The best order of 7 unequal line charges in a linear harmonic trap

7 classical particles move on the x axis: 4 of kind A (charge q = 4, trap energy 2x²), 2 of kind B (charge q = 6, trap energy 3x²) and 1 of kind C (charge q = 9, trap energy 4.5x²). A pair at distance r adds −qq′ ln r. Find the order in the ground state, and enclose its energy E₀.

Bounds, including the cost of other orders, are rounded outwards (lower ones down, upper ones up), and the closest rival's energy down and its slack up. Percentages come from the printed bounds.

Clusters first. Write each trap energy as kx²/2. The k total 37, so Lagrange's identity bounds the trap energy below by Σ_pairs kk′r²/74, and each pair can be minimized alone.
pair | number | energy | best r | minimum
AA | 6 | (8/37)r² − 16 ln r | 6.083 | −20.8873
AB | 8 | (12/37)r² − 24 ln r | 6.083 | −31.3310
AC | 4 | (18/37)r² − 36 ln r | 6.083 | −46.9965
BB | 1 | (18/37)r² − 36 ln r | 6.083 | −46.9965
BC | 2 | (27/37)r² − 54 ln r | 6.083 | −70.4948
So E₀ ≥ −751.95. The sum of a triple's three such pair energies has the minimum (certified as below) AAA −57.117 (×4), ABA −76.732 (×12), ACA −106.817 (×6), ABB −100.464 (×4), ACB −137.725 (×8), BCB −172.647 (×1). Each pair lies in 5 triples, and dividing the total by 5 gives E₀ ≥ −693.30. The 35 clusters of 4, divided by 10, give −653.17. The 21 clusters of 5, divided by 10, give −625.02.

In a fixed order each pair energy is convex in x′ − x, so it lies above its tangent at trial positions, a constant force qq′/r. The particles then decouple. With G the net force on one from the others, minimizing kx²/2 − Gx gives E ≥ E_trial − Σ (kx − G)²/(2k) for that whole order. Take AABCBAA at −6.43, −4.55, −2.58, 0, 2.58, 4.55, 6.43. For each later particle, a row gives the distance, the pair energy and the force on that particle.
A₁ | 1.88, −10.1003, 8.511 | 3.85, −32.3538, 6.234 | 6.43, −66.9951, 5.599 | 9.01, −52.76, 2.664 | 10.98, −38.3372, 1.457 | 12.86, −40.8659, 1.244
A₂ | 1.97, −16.2728, 12.183 | 4.55, −54.5446, 7.912 | 7.13, −47.1435, 3.366 | 9.1, −35.3324, 1.758 | 10.98, −38.3372, 1.457
B₃ | 2.58, −51.1806, 20.93 | 5.16, −59.0737, 6.977 | 7.13, −47.1435, 3.366 | 9.01, −52.76, 2.664
C₄ | 2.58, −51.1806, 20.93 | 4.55, −54.5446, 7.912 | 6.43, −66.9951, 5.599
B₅ | 1.97, −16.2728, 12.183 | 3.85, −32.3538, 6.234
A₆ | 1.88, −10.1003, 8.511
particle | G | kx | slack
A₁ | −25.709 | −25.72 | 1.51×10⁻⁵
A₂ | −18.165 | −18.2 | 0.000153
B₃ | −15.52 | −15.48 | 0.000133
C₄ | 0 | 0 | 0
B₅ | 15.52 | 15.48 | 0.000133
A₆ | 18.165 | 18.2 | 0.000153
A₇ | 25.709 | 25.72 | 1.51×10⁻⁵
The rows' pair energies sum to −241.4123 − 191.6305 − 210.1578 − 172.7203 − 48.6266 − 10.1003, and the trap adds 288.1280. The minimum for AABCBAA is therefore in [−586.5205, −586.5198].

trial for AABCBAA | lower | upper | gap/(Σ_pairs qq′)
equal spacing 2.1 from −6.3, matched to the equilibrium | −604 | −580 | 4.2%
equilibrium rounded to 0.1 | −586.75 | −586.46 | 0.050%
equilibrium rounded to 0.01 | −586.52050 | −586.51989 | 0.00011%
equilibrium rounded to 0.001 | −586.5200281 | −586.5200223 | 1.0×10⁻⁶%
Here Σ_pairs qq′ = 576. Measured from the final upper bound, the cluster bounds leave 29%, 19%, 12% and 6.7%.

The closest rival, AABBCAA, taken at −6.44, −4.56, −2.61, −0.46, 2.1, 4.5, 6.4, has the unbalanced forces 0.046, −0.042, −0.014, −0.06, −0.093, 0.022, 0.061, so it can't go below its energy less its slack, −586.218 − 0.002 = −586.22. Certifying all 54 orders (up to reflection) at their equilibria, in interval arithmetic, took 0.09 s. The table has the lowest 14 and the highest two.
rank | order | spacings | E, at least
1 | AABCBAA | 1.88, 1.97, 2.58, 2.58, 1.97, 1.88 | −586.5200239
2 | AABBCAA | 1.87, 1.95, 2.15, 2.56, 2.40, 1.90 | −586.219
3 | AAACBBA | 1.87, 1.64, 2.26, 2.56, 2.26, 2.24 | −586.204
4 | AABCABA | 1.88, 1.97, 2.57, 2.24, 1.93, 2.23 | −586.200
5 | AAABCBA | 1.86, 1.62, 1.84, 2.55, 2.70, 2.26 | −585.967
6 | AABACBA | 1.87, 1.94, 1.83, 2.22, 2.69, 2.26 | −585.904
7 | ABACABA | 2.23, 1.93, 2.24, 2.24, 1.93, 2.23 | −585.876
8 | AACBABA | 1.90, 2.40, 2.55, 1.83, 1.91, 2.23 | −585.827
9 | AACABBA | 1.90, 2.40, 2.22, 1.82, 2.23, 2.24 | −585.783
10 | ABAACBA | 2.22, 1.89, 1.52, 2.20, 2.69, 2.26 | −585.47
11 | AAACBAB | 1.87, 1.64, 2.26, 2.55, 1.91, 2.12 | −585.26
12 | AABCAAB | 1.88, 1.96, 2.57, 2.23, 1.60, 2.10 | −585.21
13 | AAABCAB | 1.86, 1.62, 1.84, 2.54, 2.34, 2.14 | −585.10
14 | AABACAB | 1.87, 1.94, 1.83, 2.21, 2.33, 2.14 | −585.03
53 | BAAAABC | 2.08, 1.55, 1.47, 1.46, 1.80, 2.78 | −580.26
54 | BBAAAAC | 2.45, 1.83, 1.47, 1.46, 1.52, 2.42 | −580.13
The first equilibrium's energy is at most −586.5200238. So −586.5200239 ≤ E₀ ≤ −586.5200238, and the ground state is AABCBAA. Any inequivalent order costs at least 0.30 more, about 0.052% of Σ_pairs qq′.